Concavity in a coupling for Rydberg atoms with blockade on a graph of six sites and 13 bonds

The bonds ⟨ij⟩ are 1–2, 1–3, 1–4, 1–5, 2–3, 2–4, 2–5, 3–4, 3–5, 3–6, 4–5, 4–6, 5–6. Each atom is 0 or 1 (excited, at energy δ), and bonded atoms are never both excited. Each allowed flip has amplitude −g. Bound the lowest eigenvalue E(δ) over the whole range given, and at its midpoint the ground-state mean O of dH/dδ, which is the number of excited sites.
  (a) g = 1 on sites 1, 2 and 2 elsewhere; −1 ≤ δ ≤ 5
  (b) g = 3; −3 ≤ δ ≤ −1
  (c) g = 3 on sites 1, 2, 6 and 1 elsewhere; −3 ≤ δ ≤ 3

Bounds are rounded outwards (lower ones down, upper ones up). Percentages come from the rounded numbers as printed.

(a) No off-diagonal element is positive, so by Perron–Frobenius some ground state is nonnegative and has every symmetry. Up to the site permutations (3 4 5), (1 2) and (3 4), the amplitudes (with their weights) are ψ₁ on 000000 (1), ψ₂ on 100000 (2), ψ₃ on 001000 (3), ψ₄ on 000001 (1), ψ₅ on 100001 (2). The weight w counts the configurations that share an amplitude. H is symmetric for the squared norm Σ wψ², and ⟨H⟩ = Σ wψ(Hψ)/Σ wψ². On the amplitudes, H acts as
  (Hψ)₁ = −2ψ₂ − 6ψ₃ − 2ψ₄
  (Hψ)₂ = −ψ₁ + δψ₂ − 2ψ₅
  (Hψ)₃ = −2ψ₁ + δψ₃
  (Hψ)₄ = −2ψ₁ + δψ₄ − 2ψ₅
  (Hψ)₅ = −2ψ₂ − ψ₄ + 2δψ₅

For any positive ψ, the lowest level is a weighted average of the entry-by-entry ratios Hψ/ψ, as the overlap of ψ with that nonnegative ground state shows. So the least ratio is a lower bound (Barta). Barta's bound at the two ends:
  at δ = −1, ψ = (51, 25, 24, 37, 27) gives Hψ = (−268, −130, −126, −193, −141) and E ≥ −268/51 ≥ −5.26
  at δ = 5, ψ = (41, 6, 11, 12, 2) gives Hψ = (−102, −15, −27, −26, −4) and E ≥ −5/2 = −2.5
A minimum of linear functions is concave, so in between E lies above the chord through these bounds: E ≥ −4.8 + 0.46δ.

The trial state (8, 2, 3, 3, 1) gives
  E ≤ [−224 − 40 − 144 − 54 − 14 + (8 + 27 + 9 + 4)δ]/(64 + 8 + 27 + 9 + 2) = (−476 + 48δ)/110,
so −3.880 ≤ E(2) ≤ −3.45. The midpoint's ground state is a trial state at both ends, so E(midpoint ± s) ≤ E(midpoint) ± sO. Thus (−2.5 + 3.45)/3 ≤ O ≤ (−3.45 + 5.26)/3, or 0.316 ≤ O ≤ 0.604. Numerically (uncertified) E(2) ≈ −3.463 and O ≈ 0.426, so the range is 68% of |O|.

(b) Now
  (Hψ)₁ = −6ψ₂ − 9ψ₃ − 3ψ₄
  (Hψ)₂ = −3ψ₁ + δψ₂ − 3ψ₅
  (Hψ)₃ = −3ψ₁ + δψ₃
  (Hψ)₄ = −3ψ₁ + δψ₄ − 6ψ₅
  (Hψ)₅ = −3ψ₂ − 3ψ₄ + 2δψ₅

Barta's bound at the two ends:
  at δ = −3, ψ = (33, 25, 12, 38, 36) gives Hψ = (−372, −282, −135, −429, −405) and E ≥ −429/38 ≥ −11.29
  at δ = −1, ψ = (19, 11, 7, 15, 11) gives Hψ = (−174, −101, −64, −138, −100) and E ≥ −46/5 = −9.2
The chord gives E ≥ −8.155 + 1.045δ.

The trial state (14, 9, 5, 13, 11) gives
  E ≤ [−1932 − 1350 − 630 − 1404 − 1452 + (162 + 75 + 169 + 484)δ]/(196 + 162 + 75 + 169 + 242) = (−6768 + 890δ)/844,
so −10.245 ≤ E(−2) ≤ −10.12. The ends then give (−9.2 + 10.12) ≤ O ≤ (−10.12 + 11.29), or 0.920 ≤ O ≤ 1.170. Numerically E(−2) ≈ −10.131 and O ≈ 1.055, so the range is 24% of |O|.

(c) Now
  (Hψ)₁ = −6ψ₂ − 3ψ₃ − 3ψ₄
  (Hψ)₂ = −3ψ₁ + δψ₂ − 3ψ₅
  (Hψ)₃ = −ψ₁ + δψ₃
  (Hψ)₄ = −3ψ₁ + δψ₄ − 6ψ₅
  (Hψ)₅ = −3ψ₂ − 3ψ₄ + 2δψ₅

Barta's bound at the two ends:
  at δ = −3, ψ = (36, 35, 5, 56, 56) gives Hψ = (−393, −381, −51, −612, −609) and E ≥ −153/14 ≥ −10.93
  at δ = 3, ψ = (54, 26, 7, 32, 16) gives Hψ = (−273, −132, −33, −162, −78) and E ≥ −66/13 ≥ −5.08
The chord gives E ≥ −8.005 + 0.975δ.

The trial state (15, 10, 2, 14, 10) gives
  E ≤ [−1620 − 1500 − 90 − 1470 − 1440 + (200 + 12 + 196 + 400)δ]/(225 + 200 + 12 + 196 + 200) = (−6120 + 808δ)/833,
so −8.005 ≤ E(0) ≤ −7.34. The ends then give (−5.08 + 7.34)/3 ≤ O ≤ (−7.34 + 10.93)/3, or 0.753 ≤ O ≤ 1.197. Numerically E(0) ≈ −7.348 and O ≈ 0.971, so the range is 46% of |O|.